A ground-state bootstrap for the transverse-field Ising ladder

Each cell n ∈ ℤ has two spins ½, with Pauli matrices (Xₙ, Yₙ, Zₙ) and (X′ₙ, Y′ₙ, Z′ₙ), and

H = Σₙ [−XₙXₙ₊₁ − X′ₙX′ₙ₊₁ − 0.25 XₙX′ₙ − Zₙ − Z′ₙ].

Without a trial state, bound ⟨XₙX′ₙ⟩ and the energy per cell, e, in every translation-invariant ground state.

Bounds are rounded outwards (lower ones down, upper ones up). Widths and percentages come from the printed bounds.

A ground state is stationary and no local operator A can lower its energy, so ⟨[H, A]⟩ = 0 and ⟨A†[H, A]⟩ ≥ 0. For example,

[H, Xₙ] = 2i(−Yₙ),
[H, Zₙ] = 2i(0.25YₙX′ₙ + Xₙ₋₁Yₙ + YₙXₙ₊₁),
[H, X′ₙ] = 2i(−Y′ₙ),
[H, Z′ₙ] = 2i(0.25XₙY′ₙ + X′ₙ₋₁Y′ₙ + Y′ₙX′ₙ₊₁).

A semidefinite program over locally translation-invariant density matrices on five spins (ordered 1, 1′, 2, …) gives only ⟨XₙX′ₙ⟩ ≥ −1. Each line adds one equation, or the real part of one inequality, rescaled and with its strings translated to the origin. It was picked for its gain and brevity, from up to 12 violated ones tried at that step. Its value at the previous optimum and the program's new bound follow.
- A = X₁Y′₁: ⟨Z′₁ − 4X₁X′₁ + 4Y₁Y′₁ + 4X′₁X₂Z′₂ + 4X₁Z′₁X′₂⟩ = 0 (was 4.00), and still ⟨XₙX′ₙ⟩ ≥ −1.
- A = Y′₁Z₂ + Z′₁Y₂: ⟨2Z₁ + 2Z′₁ + 10X₁X′₁ + 9X₁X₂ + 9X′₁X′₂ + 8X′₁X₃⟩ ≥ 0 (was −10.01), and now ⟨XₙX′ₙ⟩ ≥ −0.934.
- A = 2X₁ + iY₁: ⟨20Z₁ + X₁X′₁ + 8X₁X₂⟩ ≥ 16 (was 6.92), and now ⟨XₙX′ₙ⟩ ≥ −0.753.
- A = 2X′₁ + iY′₁: ⟨20Z′₁ + X₁X′₁ + 8X′₁X′₂⟩ ≥ 16 (was 10.16), and now ⟨XₙX′ₙ⟩ ≥ −0.695.

Starting afresh from ⟨XₙX′ₙ⟩ ≤ 1:
- A = 2X′₁X₂ + iX′₁Y₂ + iY′₁X₂: ⟨16Z₁ + 16Z′₁ + X₁X′₁ − 16Z′₁Z₂ + 4X₁X₂ + 4X′₁X′₂⟩ ≥ 16 (was 1.00), and now ⟨XₙX′ₙ⟩ ≤ 0.951.
- A = 2X′₁ + iY′₁: ⟨20Z′₁ + X₁X′₁ + 8X′₁X′₂⟩ ≥ 16 (was 12.33), and now ⟨XₙX′ₙ⟩ ≤ 0.902.
- A = 2X₁ + iY₁: ⟨20Z₁ + X₁X′₁ + 8X₁X₂⟩ ≥ 16 (was 10.17), and now ⟨XₙX′ₙ⟩ ≤ 0.840.
- A = Y₁X′₁: ⟨Z₁ − 4X₁X′₁ + 4Y₁Y′₁ + 4Z₁X′₁X₂ + 4X₁Z₂X′₂⟩ = 0 (was −1.69), and now ⟨XₙX′ₙ⟩ ≤ 0.816.

Starting afresh from e ≤ 2.812:
- A = X′₁X₂ + iX′₁Y₂ − 2Y′₁Y₂: ⟨40Z₁ + 40Z′₁ + 9X₁X′₁ − 24Z′₁Z₂ + 40X₁X₂ + 32X′₁X′₂ − 16X₁Z′₁X₂ − 4Z′₁X₂X′₂ − 16Z′₁X₂X₃⟩ ≥ 24 (was −130.47), and now e ≤ 0.375.
- A = X₂ + 2iY₂ + 2iZ′₁Y₂: ⟨9Z₁ − 4Z′₁ + 3X₁X′₁ + 8Z′₁Z₂ + 16X₁X₂ + 8X′₁X′₂ + 8X₁Z′₁X₂ + 2Z′₁X₂X′₂ + 8Z′₁X₂X₃⟩ ≥ 4 (was −28.01), and now e ≤ 0.117.
- A = 2X′₁ + iY′₁: ⟨20Z′₁ + X₁X′₁ + 8X′₁X′₂⟩ ≥ 16 (was −19.45), and now e ≤ −0.658.

The state may be averaged over complex conjugation and over the Pauli strings that commute with H, which settles many equations. With the remaining ones that fit the window (for single strings A within it), and the inequalities of all A on k adjacent spins, the bounds are as follows. Widths are those of e, relative to the estimate |e| ≈ 2.71239 from the trial state below.

spins | k | equations | ⟨XₙX′ₙ⟩ | e | width / |e| | time
4 | 1 | 2 | −0.699 to 0.813 | −2.881 to −2.000 | 32% | 0.1 s
5 | 2 | 16 | −0.624 to 0.792 | −2.8040 to −2.030 | 29% | 0.6 s
6 | 3 | 80 | −0.432 to 0.764 | −2.754 to −2.236 | 19% | 13 s

A matrix-product state of bond dimension 32 has ⟨XₙX′ₙ⟩ = 0.7532 and proves e ≤ −2.71239. On five spins:

conditions | ⟨XₙX′ₙ⟩
equations only | −0.901 to 0.901
equations, k = 1 | −0.645 to 0.798
equations, k = 2 | −0.624 to 0.792
e ≤ −2.71239 only | −0.127 to 0.860
equations, k = 2, e ≤ −2.71239 | 0.127 to 0.786

The interval from commutators, of width 1.416, is 1.4 times wider than the one from the trial energy, of width 0.987. On five spins positivity alone gives e ≥ −2.8114, and commutators raise that to −2.8040, closing about 7% of its gap to −2.71239. Without a trial state, the best bounds are −0.432 ≤ ⟨XₙX′ₙ⟩ ≤ 0.764 and −2.754 ≤ e ≤ −2.236. They come from the first table's row for six spins. The programs' certificates are not printed.